The curvature of the energy in N for hard-core bosons on a graph of five sites and five bonds

The bonds ⟨ij⟩ are 1–2, 1–3, 2–3, 3–4, 4–5. N bosons, at most one to a site, have H = Σ [V nᵢnⱼ − t(bᵢ†bⱼ + bⱼ†bᵢ)]. With E(N) the lowest eigenvalue, is G = E(N + 1) + E(N − 1) − 2E(N) positive?
  (a) N = 3; t = 2 on 1–2, 4–5 and 1 elsewhere; V = 2 on 1–2, 3–4 and 3 elsewhere
  (b) N = 3; t = 1; V = −1

Bounds are rounded outwards (lower ones down, upper ones up). Percentages come from the rounded numbers as printed.

(a) Take N = 2. No off-diagonal element is positive, so by Perron–Frobenius some ground state is nonnegative and has every symmetry. Up to the site permutation (1 2), the amplitudes (with their weights) are ψ₁ on 11000 (1), ψ₂ on 10100 (2), ψ₃ on 10010 (2), ψ₄ on 10001 (2), ψ₅ on 00110 (1), ψ₆ on 00101 (1), ψ₇ on 00011 (1). The weight w counts the configurations that share an amplitude. H is symmetric for the squared norm Σ wψ², and ⟨H⟩ = Σ wψ(Hψ)/Σ wψ². On the amplitudes, H acts as
  (Hψ)₁ = 2ψ₁ − 2ψ₂
  (Hψ)₂ = −ψ₁ + ψ₂ − ψ₃
  (Hψ)₃ = −ψ₂ − 2ψ₃ − 2ψ₄ − ψ₅
  (Hψ)₄ = −2ψ₃ − 2ψ₄ − ψ₆
  (Hψ)₅ = −2ψ₃ + 2ψ₅ − 2ψ₆
  (Hψ)₆ = −2ψ₄ − 2ψ₅ − ψ₇
  (Hψ)₇ = −ψ₆ + 3ψ₇
For any positive ψ, the lowest level is a weighted average of the entry-by-entry ratios Hψ/ψ, as the overlap of ψ with that nonnegative ground state shows. So the least ratio is a lower bound (Barta), while ⟨H⟩ is an upper bound. ψ = (3, 7, 36, 36, 18, 24, 4) gives Hψ = (−8, −32, −169, −168, −84, −112, −12), with ratios of about −2.67, −4.57, −4.69, −4.67, −4.67, −4.67, −3. The least gives E(2) ≥ −169/36 ≥ −4.6945, and ⟨H⟩ = (−24 − 448 − 12168 − 12096 − 1512 − 2688 − 48)/(9 + 98 + 2592 + 2592 + 324 + 576 + 16) ≤ −4.6695.

Take N = 3. The amplitudes (with their weights) are ψ₁ on 11100 (1), ψ₂ on 11010 (1), ψ₃ on 11001 (1), ψ₄ on 10110 (2), ψ₅ on 10101 (2), ψ₆ on 10011 (2), ψ₇ on 00111 (1). Now
  (Hψ)₁ = 8ψ₁ − ψ₂
  (Hψ)₂ = −ψ₁ + 2ψ₂ − 2ψ₃ − 2ψ₄
  (Hψ)₃ = −2ψ₂ + 2ψ₃ − 2ψ₅
  (Hψ)₄ = −ψ₂ + 3ψ₄ − 2ψ₅
  (Hψ)₅ = −ψ₃ − 2ψ₄ + ψ₅ − ψ₆
  (Hψ)₆ = −ψ₅ + ψ₆ − ψ₇
  (Hψ)₇ = −2ψ₆ + 5ψ₇
ψ = (3, 27, 30, 18, 29, 13, 4) gives Hψ = (−3, −45, −52, −31, −50, −20, −6), with ratios of about −1, −1.67, −1.73, −1.72, −1.72, −1.54, −1.5. The least gives E(3) ≥ −26/15 ≥ −1.7334, and ⟨H⟩ = (−9 − 1215 − 1560 − 1116 − 2900 − 520 − 24)/(9 + 729 + 900 + 648 + 1682 + 338 + 16) = −3672/2161 ≤ −1.6992.

Take N = 4. The amplitudes (with their weights) are ψ₁ on 11110 (1), ψ₂ on 11101 (1), ψ₃ on 11011 (1), ψ₄ on 10111 (2). Now
  (Hψ)₁ = 10ψ₁ − 2ψ₂
  (Hψ)₂ = −2ψ₁ + 8ψ₂ − ψ₃
  (Hψ)₃ = −ψ₂ + 5ψ₃ − 2ψ₄
  (Hψ)₄ = −ψ₃ + 6ψ₄
ψ = (4, 10, 33, 15) gives Hψ = (20, 39, 125, 57), with ratios of about 5, 3.9, 3.79, 3.8. The least gives E(4) ≥ 125/33 ≥ 3.7878, and ⟨H⟩ = (80 + 390 + 4125 + 1710)/(16 + 100 + 1089 + 450) = 1261/331 ≤ 3.8097.

Hence G ≥ 3.7878 − 4.6945 − 2·(−1.6992) = 2.4917 and G ≤ 3.8097 − 4.6695 − 2·(−1.7334) = 2.607, a range of 4.5% of the uncertified numerical value 2.536. So G > 0, and at any chemical potential μ strictly between 2.9953 and 5.487, E − μN is lower at N = 3 than at 2 or 4.

(b) Take N = 2. Up to the site permutation (1 2), the amplitudes (with their weights) are ψ₁ on 11000 (1), ψ₂ on 10100 (2), ψ₃ on 10010 (2), ψ₄ on 10001 (2), ψ₅ on 00110 (1), ψ₆ on 00101 (1), ψ₇ on 00011 (1). Now
  (Hψ)₁ = −ψ₁ − 2ψ₂
  (Hψ)₂ = −ψ₁ − 2ψ₂ − ψ₃
  (Hψ)₃ = −ψ₂ − ψ₃ − ψ₄ − ψ₅
  (Hψ)₄ = −ψ₃ − ψ₄ − ψ₆
  (Hψ)₅ = −2ψ₃ − ψ₅ − ψ₆
  (Hψ)₆ = −2ψ₄ − ψ₅ − ψ₇
  (Hψ)₇ = −ψ₆ − ψ₇
ψ = (26, 35, 33, 21, 33, 23, 9) gives Hψ = (−96, −129, −122, −77, −122, −84, −32), with ratios of about −3.69, −3.69, −3.70, −3.67, −3.70, −3.65, −3.56. The least gives E(2) ≥ −122/33 ≥ −3.6970, and ⟨H⟩ = (−2496 − 9030 − 8052 − 3234 − 4026 − 1932 − 288)/(676 + 2450 + 2178 + 882 + 1089 + 529 + 81) ≤ −3.6852.

Take N = 3. The amplitudes (with their weights) are ψ₁ on 11100 (1), ψ₂ on 11010 (1), ψ₃ on 11001 (1), ψ₄ on 10110 (2), ψ₅ on 10101 (2), ψ₆ on 10011 (2), ψ₇ on 00111 (1). Now
  (Hψ)₁ = −3ψ₁ − ψ₂
  (Hψ)₂ = −ψ₁ − ψ₂ − ψ₃ − 2ψ₄
  (Hψ)₃ = −ψ₂ − ψ₃ − 2ψ₅
  (Hψ)₄ = −ψ₂ − 3ψ₄ − ψ₅
  (Hψ)₅ = −ψ₃ − ψ₄ − 2ψ₅ − ψ₆
  (Hψ)₆ = −ψ₅ − 2ψ₆ − ψ₇
  (Hψ)₇ = −2ψ₆ − 2ψ₇
ψ = (21, 35, 27, 40, 32, 17, 13) gives Hψ = (−98, −163, −126, −187, −148, −79, −60), with ratios of about −4.67, −4.66, −4.67, −4.675, −4.625, −4.65, −4.62. The least gives E(3) ≥ −4.675, and ⟨H⟩ = (−2058 − 5705 − 3402 − 14960 − 9472 − 2686 − 780)/(441 + 1225 + 729 + 3200 + 2048 + 578 + 169) ≤ −4.6558.

Take N = 4. The amplitudes (with their weights) are ψ₁ on 11110 (1), ψ₂ on 11101 (1), ψ₃ on 11011 (1), ψ₄ on 10111 (2). Now
  (Hψ)₁ = −4ψ₁ − ψ₂
  (Hψ)₂ = −ψ₁ − 3ψ₂ − ψ₃
  (Hψ)₃ = −ψ₂ − 2ψ₃ − 2ψ₄
  (Hψ)₄ = −ψ₃ − 4ψ₄
ψ = (1, 1, 1, 1) gives Hψ = (−5, −5, −5, −5), and the ratios are all equal, so E(4) = −5.

Hence G ≥ −5 − 3.697 − 2·(−4.6558) = 0.6146 and G ≤ −5 − 3.6852 − 2·(−4.675) = 0.6648, a range of 8.0% of the numerical value 0.627. So G > 0, and at any chemical potential μ strictly between −0.9588 and −0.3442, E − μN is lower at N = 3 than at 2 or 4.